A waveguide of width 2 with two bulges

x | 0 | 1 | 5 | 7 | 11 | 15 | 18 | 21
ceiling | 2 | 3 | 5 | 4 | 2 | 2 | −1 | −1
floor | 0 | 1 | 2 | 1 | 0 | −2 | −2 | −3

Two hard walls run straight between these heights, and level beyond them. Bound the eigenvalues λₙ of −∇² below the continuum.

Bounds are rounded outwards (lower ones down, upper ones up), and all levels with the potential V are rounded down. Gaps and percentages come from the printed numbers, and those over 300% keep two significant digits.

The continuum's edge is π²/4 = 2.467401. A cross-section of width w costs at least V = π²/w², so the lowest level of −f″ + Vf is a lower bound. Trial states f(x) times the local transverse ground state instead see W = V + (π²(a² + ab + b²)/3 + (a − b)²/4)/w², where a and b are the floor's and ceiling's slopes. So every level of −f″ + Wf is an upper bound (Born–Huang).

x | w | a, b | Ww²
0 to 1 | 2 | 1, 1 | 2π² = 19.74
1 to 5 | 2 to 3 | 1/4, 1/2 | 55π²/48 + 1/64 = 11.32
5 to 7 | 3 | −1/2, −1/2 | 5π²/4 = 12.34
7 to 11 | 3 to 2 | −1/4, −1/2 | 55π²/48 + 1/64 = 11.32
11 to 15 | 2 to 4 | −1/2, 0 | 13π²/12 + 1/16 = 10.75
15 to 18 | 4 to 1 | 0, −1 | 4π²/3 + 1/4 = 13.41
18 to 21 | 1 to 2 | −1/3, 0 | 28π²/27 + 1/36 = 10.26

At the energy edge − κ², the solution that decays on the left starts with f′/f = κ. By Sturm, a level lies lower exactly if f has a node or ends with f′/f < −κ. In unit steps, integrate with each step's least V at κ = 1.3, and with its largest W at κ = 0.97. The integration carries unrounded values.

to x | w there | least V | f′/f | largest W | f′/f
1 | 2 | 2.467 | 1.300 | 4.935 | 1.818
2 | 9/4 | 1.950 | 1.106 | 2.831 | 1.197
3 | 5/2 | 1.579 | 0.927 | 2.237 | 0.899
4 | 11/4 | 1.305 | 0.769 | 1.812 | 0.637
5 | 3 | 1.097 | 0.624 | 1.497 | 0.370
6 | 3 | 1.097 | 0.583 | 1.371 | 0.148
7 | 3 | 1.097 | 0.571 | 1.371 | −0.014
8 | 11/4 | 1.097 | 0.567 | 1.497 | −0.044
9 | 5/2 | 1.305 | 0.686 | 1.812 | 0.226
10 | 9/4 | 1.579 | 0.857 | 2.237 | 0.680
11 | 2 | 1.950 | 1.054 | 2.831 | 1.085
12 | 5/2 | 1.579 | 0.920 | 2.689 | 1.079
13 | 3 | 1.097 | 0.660 | 1.721 | 0.626
14 | 7/2 | 0.806 | 0.416 | 1.195 | 0.148
15 | 4 | 0.617 | 0.171 | 0.878 | −0.579
16 | 3 | 0.617 | 0.001 | 1.490 | −1.491
17 | 2 | 1.097 | 0.290 | 3.352 | −8.7
18 | 1 | 2.467 | 1.183 | 13.409 | node
19 | 4/3 | 5.552 | 2.169 | 10.263 | –
20 | 5/3 | 3.553 | 1.682 | 5.773 | –
21 | 2 | 2.467 | 1.325 | 3.695 | –

The first ends above −1.3 with no node, so no level is below 0.7774. The second has a node, so λ₁ ≤ 1.527. These and finer steps give these levels, where with V only the first is a bound:

step | levels with V | with W
1 | 0.9676, 1.258, 1.612, 1.719, 2.100, 2.3983 | 1.524, 1.623, 2.160
1/4 | 1.074, 1.295, 1.733, 1.883, 2.215 | 1.317, 1.561, 2.032, 2.266
1/32 | 1.112, 1.308, 1.764, 1.945, 2.249 | 1.270, 1.545, 1.997, 2.190

Cutting off a lead 1.5 widths down with a Robin wall of coefficient κ leaves a tail that costs at least its threshold minus κ². So λₙ is at least the smaller of that and the cut region's n-th level, which finite elements bound by Lehmann–Goerisch. The same functions, with tails that decay at the rate κ, give upper bounds. Binding is the edge minus the upper bound.

n | κ | lower | upper | binding/edge | gap/binding
1 | 1.102 | 1.25098 | 1.25099 | 49.3% | 0.00082%
2 | 0.9867 | 1.49352 | 1.49353 | 39.5% | 0.0010%
3 | 0.732 | 1.93134 | 1.93136 | 21.7% | 0.0037%
4 | 0.6228 | 2.07942 | 2.07943 | 15.7% | 0.0026%
5 | 0.1408 | 2.447560 | 2.447564 | 0.80% | 0.020%

Neumann cuts at x = 0 and 21 leave level 6 at or above 2.797, so exactly five levels lie below the edge. Of the binding energies of the first five, in steps of 1/32, V gives 111%, 119%, 131%, 135% and 1100%, and W gives 98%, 95%, 88%, 72% and nothing.